Bounds on the spin states of a dimer of face-sharing t₂g ions with five electrons

The cluster has six orbitals and five electrons, with model parameters in eV:
- ion A: orbitals a, e and e′ at ε = 0; U = 1.5, J = 0.3
- ion B: orbitals a, e and e′ at ε = −0.5; U = 1.5, J = 0.3
Each atom has Σ εᵢnᵢ + U Σ nᵢ↑nᵢ↓, plus Kanamori's (U − 5J/2)nᵢnⱼ − 2J Sᵢ·Sⱼ + J(c†ᵢ↑c†ᵢ↓cⱼ↓cⱼ↑ + h.c.) for each pair of its orbitals. The hopping −t Σσ (c†ᵢσ cⱼσ + h.c.) has t = 0.2 for A(a)–B(a); t = −0.05 for A(e)–B(e) and A(e′)–B(e′).

E(S) is this finite model's lowest energy with total spin S, measured from 0.9 eV, the rounded minimum without hopping. Which spin is lowest, and how much of the Hilbert space does a proof need?

Bounds are rounded outwards (lower ones down, upper ones up). Unless stated otherwise, differences and percentages come from the printed numbers, and those marked ≤ are rounded up.

Write n(s) for an atom with n electrons and spin s. The atomic multiplets used below are
- A: 1(1/2) at 0; 2(1) at 0.6; 2(0) at 1.2 and 2.1; 3(3/2) at 1.8; 3(1/2) at 2.7 and 3.3; 4(1) at 5.1; 4(0) at 5.7
- B: 1(1/2) at −0.5; 2(1) at −0.4; 2(0) at 0.2; 3(3/2) at 0.3; 3(1/2) at 1.2 and 1.8; 4(1) at 3.1

Sort the states of spin S into classes by the multiplet on each atom. If a state's parts have lengths xₖ, then ⟨H⟩ ≥ Σ fₖxₖ² − 2Σ τₖₗxₖxₗ, where fₖ is class k's atomic energy and τₖₗ, for l < k, is the norm of the hopping between two classes. So this comparison matrix's lowest eigenvalue bounds E(S) from below. H also conserves the parity of the electron count in each of {A(a), B(a)}, {A(e), B(e)} and {A(e′), B(e′)}, so each parity sector can have its own matrix, and E(S) is at least the least of their bounds. Numerically a lowest state lies in (even, odd, even) for S = 1/2 and (odd, even, even) for S = 3/2 and 5/2. There the matrix has 22 classes for S = 1/2, 10 classes for S = 3/2 and two classes for S = 5/2, of which the table lists the main ones.

class | A B | f | τ to earlier rows, S = 1/2 | τ to earlier rows, S = 3/2 | τ to earlier rows, S = 5/2 | x² at the bound, S = 5/2 | true weight
1 | 2(1) 3(3/2) | 0 | – | – | – | 0.890 | 0.890
2 | 3(3/2) 2(1) | 0.5 | 0.0167 to 1 | 0.133 to 1 | 0.200 to 1 | 0.110 | 0.110
3 | 2(0) 3(3/2) | 0.6 | no such state | – | no such state | – | –
4 | 2(1) 3(1/2) | 0.9 | 0.175 to 2 | 0.156 to 2 | no such state | – | –
5 | 3(3/2) 2(0) | 1.1 | no such state | 0.203 to 4 | no such state | – | –
6 | 3(1/2) 2(1) | 1.4 | 0.175 to 1, 0.0669 to 4 | 0.156 to 1, 0.203 to 3, 0.143 to 4 | no such state | – | –
7 | 2(0) 3(1/2) | 1.5 | 0.179 to 6 | no such state | no such state | – | –
8 | 2(1) 3(1/2) | 1.5 | 0.168 to 2, 0.0595 to 6 | 0.0456 to 2, 0.0354 to 5, 0.106 to 6 | no such state | – | –
9 | 3(1/2) 2(1) | 2 | 0.168 to 1, 0.0595 to 4, 0.117 to 7, 0.0125 to 8 | 0.0456 to 1, 0.0354 to 3, 0.106 to 4, 0.100 to 8 | no such state | – | –
10 | 2(0) 3(1/2) | 2.1 | 0.179 to 6, 0.103 to 9 | no such state | no such state | – | –
11 | 1(1/2) 4(1) | 2.2 | 0.238 to 1, 0.0842 to 4, 0.165 to 7, 0.0177 to 8, 0.146 to 10 | 0.0645 to 1, 0.0500 to 3, 0.150 to 4, 0.141 to 8 | no such state | – | –
12 | 2(0) 3(1/2) | 2.4 | 0.146 to 9, 0.103 to 11 | no such state | no such state | – | –
13 | 4(1) 1(1/2) | 3.7 | 0.238 to 2, 0.0842 to 6, 0.0177 to 9 | 0.0645 to 2, 0.0500 to 5, 0.150 to 6, 0.141 to 9 | no such state | – | –
14 | 4(0) 1(1/2) | 4.3 | 0.253 to 6, 0.146 to 9 | no such state | no such state | – | –

With their entries unrounded, the whole matrices' lowest eigenvalues are at least −0.06530, −0.05771 and −0.07016. Next, keep all states below a cut in f. Alone they give an upper bound. Keeping their coupling to the rest, whose own block is replaced by floors from its comparison matrix, gives a lower bound. For S = 5/2 the cuts keep 6, 6 and 6 of 6 states. The last row is a verified diagonalization, and the others took 0.3 s in all.

method | E(1/2) | E(3/2) | E(5/2)
classes by charge alone | ≥ −0.2206 | ≥ −0.1797 | ≥ −0.0702
classes by multiplet | ≥ −0.0825 | ≥ −0.0859 | ≥ −0.0702
classes by multiplet and parity | ≥ −0.0653 | ≥ −0.0578 | ≥ −0.0702
cut at 1 eV | [−0.0653, −0.0095] | [−0.0536, −0.0349] | [−0.0702, −0.0701]
cut at 3 eV | [−0.0621, −0.0617] | [−0.0531, −0.0529] | [−0.0702, −0.0701]
cut at 6 eV | [−0.0620, −0.0619] | [−0.0531, −0.0530] | [−0.0702, −0.0701]
all states | [−0.06200, −0.06199] | [−0.05310, −0.05309] | [−0.07016, −0.07015]

For S = 5/2 the multiplet bound in the sector shown is tight to 10⁻⁶ eV before rounding. The ground state is a sextet, and the doublet is 8.15 to 8.17 meV higher. Given its upper bound, the rows down to classes by multiplet and parity already exclude the other spins shown.

With every hopping scaled, the bound by multiplet and parity and a numerical eigenvector give these brackets.

factor | E(1/2) | E(3/2) | E(5/2) | width/|E(5/2)|
0.25 | [−0.00391, −0.00389] | [−0.00350, −0.00347] | [−0.00496, −0.00495] | –
0.5 | [−0.01575, −0.01555] | [−0.01409, −0.01377] | [−0.01926, −0.01925] | ≤0.06%
1.5 | [−0.158, −0.138] | [−0.135, −0.113] | [−0.14052, −0.14051] | ≤0.01%
2 | [−0.311, −0.243] | [−0.248, −0.189] | [−0.22170, −0.22169] | ≤0.01%